Four estimates tested against bounds for two bosons and an impurity on a star with four arms

The bonds ⟨ij⟩ are 1–2, 1–3, 1–4, 1–5. Two bosons hop with amplitude −t and an impurity with −t′. Two bosons on one site have energy U, and each boson on the impurity's site adds V. On which side of the lowest eigenvalue E₀ do the usual estimates from three moments of a state φ fall?
  (a) t = 3; t′ = 2; U = 4; V = 6; φ is built from a configuration of lowest energy
  (b) t = 1; t′ = 3; U = 4; V = 1; φ is built from a configuration of lowest energy

Bounds are rounded outwards (lower ones down, upper ones up), while estimates and Ritz values are rounded to the nearest. Percentages come from the rounded numbers as printed.

(a) Let ψ depend on the particles' sites, in the order named. No off-diagonal element is positive, so by Perron–Frobenius some ground state is nonnegative and has every symmetry. Up to the site permutations (2 3 4 5) and (2 3), and exchanging the bosons, the amplitudes (with their weights) are ψ₁ on [1,1,1] (1), ψ₂ on [1,1,2] (4), ψ₃ on [1,2,1] (8), ψ₄ on [1,2,2] (8), ψ₅ on [1,2,3] (24), ψ₆ on [2,2,1] (4), ψ₇ on [2,2,2] (4), ψ₈ on [2,2,3] (12), ψ₉ on [2,3,1] (12), ψ₁₀ on [2,3,2] (24), ψ₁₁ on [2,3,4] (24). The weight w counts the configurations that share an amplitude. H is symmetric for the squared norm Σ wψ², and ⟨H⟩ = Σ wψ(Hψ)/Σ wψ². On the amplitudes, H acts as
  (Hψ)₁ = 16ψ₁ − 8ψ₂ − 24ψ₃
  (Hψ)₂ = −2ψ₁ + 4ψ₂ − 6ψ₄ − 18ψ₅
  (Hψ)₃ = −3ψ₁ + 6ψ₃ − 2ψ₄ − 6ψ₅ − 3ψ₆ − 9ψ₉
  (Hψ)₄ = −3ψ₂ − 2ψ₃ + 6ψ₄ − 3ψ₇ − 9ψ₁₀
  (Hψ)₅ = −3ψ₂ − 2ψ₃ − 3ψ₈ − 3ψ₁₀ − 6ψ₁₁
  (Hψ)₆ = −6ψ₃ + 4ψ₆ − 2ψ₇ − 6ψ₈
  (Hψ)₇ = −6ψ₄ − 2ψ₆ + 16ψ₇
  (Hψ)₈ = −6ψ₅ − 2ψ₆ + 4ψ₈
  (Hψ)₉ = −6ψ₃ − 4ψ₁₀ − 4ψ₁₁
  (Hψ)₁₀ = −3ψ₄ − 3ψ₅ − 2ψ₉ + 6ψ₁₀
  (Hψ)₁₁ = −6ψ₅ − 2ψ₉

φ = (0, 0, 0, 0, 1, 0, 0, 0, 0, 0, 0) has Hφ = (0, −18, −6, 0, 0, 0, 0, −6, 0, −3, −6) and H²φ = (288, −72, −36, 93, 129, 72, 0, −24, 72, −18, 0). Its means of H, H² and H³ are 0/24, 3096/24, 9936/24, so its energy is η = 0, with variance σ² = 129 and third central moment κ = 414. In the span of φ and Hφ, the Ritz values are η + y ± √(y² + σ²) with y = κ/(2σ²), here 69/43 ± √(4761/1849 + 129) ≈ −9.866, 13.075, and φ's squared overlap with the lower state is p = [1 + y/√(y² + σ²)]/2 ≈ 0.570.

For any positive ψ, the lowest level is a weighted average of the entry-by-entry ratios Hψ/ψ, as the overlap of ψ with that nonnegative ground state shows. So the least ratio is a lower bound (Barta), while ⟨H⟩ is an upper bound. ψ = (55, 60, 45, 23, 41, 24, 7, 18, 34, 14, 25) gives Hψ = (−680, −746, −565, −279, −516, −296, −74, −222, −426, −176, −314), with ratios of about −12.36, −12.43, −12.56, −12.13, −12.59, −12.33, −10.57, −12.33, −12.53, −12.57, −12.56. The least gives E₀ ≥ −516/41 ≥ −12.5854, and ⟨H⟩ = (−37400 − 179040 − 203400 − 51336 − 507744 − 28416 − 2072 − 47952 − 173808 − 59136 − 188400)/(3025 + 14400 + 16200 + 4232 + 40344 + 2304 + 196 + 3888 + 13872 + 4704 + 15000) ≤ −12.5138.

Hence −12.5854 ≤ E₀ ≤ −12.5138, a gap of 0.57% of the trial energy's depth below the best unsymmetrized configuration (at 0). Numerically (uncertified) E₀ ≈ −12.5149, so the lower bound has 98% of the slack.

Set against that enclosure, the estimates from φ (with the Ritz values and p unrounded) are
  Weinstein, η − σ: −11.358, above E₀
  Temple, η − σ²/(β − η) with the upper Ritz value for β: −9.866, above E₀
  Davidson, which multiplies the lower Ritz value's gain on η by 2 − p: −14.109, below E₀
  connected moments, η − σ⁴/κ: −40.196, below E₀
Temple's formula has returned the lower Ritz value, an upper bound: it needs a β that is at most the second level. Weinstein's interval η ± σ always holds some level, but here not the lowest.

(b) Now
  (Hψ)₁ = 6ψ₁ − 12ψ₂ − 8ψ₃
  (Hψ)₂ = −3ψ₁ + 4ψ₂ − 2ψ₄ − 6ψ₅
  (Hψ)₃ = −ψ₁ + ψ₃ − 3ψ₄ − 9ψ₅ − ψ₆ − 3ψ₉
  (Hψ)₄ = −ψ₂ − 3ψ₃ + ψ₄ − ψ₇ − 3ψ₁₀
  (Hψ)₅ = −ψ₂ − 3ψ₃ − ψ₈ − ψ₁₀ − 2ψ₁₁
  (Hψ)₆ = −2ψ₃ + 4ψ₆ − 3ψ₇ − 9ψ₈
  (Hψ)₇ = −2ψ₄ − 3ψ₆ + 6ψ₇
  (Hψ)₈ = −2ψ₅ − 3ψ₆ + 4ψ₈
  (Hψ)₉ = −2ψ₃ − 6ψ₁₀ − 6ψ₁₁
  (Hψ)₁₀ = −ψ₄ − ψ₅ − 3ψ₉ + ψ₁₀
  (Hψ)₁₁ = −2ψ₅ − 3ψ₉

φ = (0, 0, 0, 0, 1, 0, 0, 0, 0, 0, 0) has Hφ = (0, −6, −9, 0, 0, 0, 0, −2, 0, −1, −2) and H²φ = (144, −24, −9, 36, 40, 36, 0, −8, 36, −1, 0). Its means of H, H² and H³ are 0/24, 960/24, 1440/24, so η = 0, with σ² = 40 and κ = 60. The Ritz values are 3/4 ± √(9/16 + 40) ≈ −5.619, 7.119, and p ≈ 0.559.

ψ = (46, 26, 46, 22, 25, 15, 6, 8, 33, 15, 17) gives Hψ = (−404, −228, −405, −193, −221, −122, −53, −63, −284, −131, −149), with ratios of about −8.78, −8.77, −8.80, −8.77, −8.84, −8.13, −8.83, −7.875, −8.61, −8.73, −8.76. The least gives E₀ ≥ −8.84, and ⟨H⟩ = (−18584 − 23712 − 149040 − 33968 − 132600 − 7320 − 1272 − 6048 − 112464 − 47160 − 60792)/(2116 + 2704 + 16928 + 3872 + 15000 + 900 + 144 + 768 + 13068 + 5400 + 6936) ≤ −8.7410.

Hence −8.84 ≤ E₀ ≤ −8.7410, a gap of 1.1% of the trial energy's depth below the best unsymmetrized configuration (at 0). Numerically E₀ ≈ −8.7437, so the lower bound has 97% of the slack.

Set against that enclosure, the estimates from φ (with the Ritz values and p unrounded) are
  Weinstein: −6.325, above E₀
  Temple: −5.619, above E₀
  Davidson: −8.097, above E₀
  connected moments: −26.667, below E₀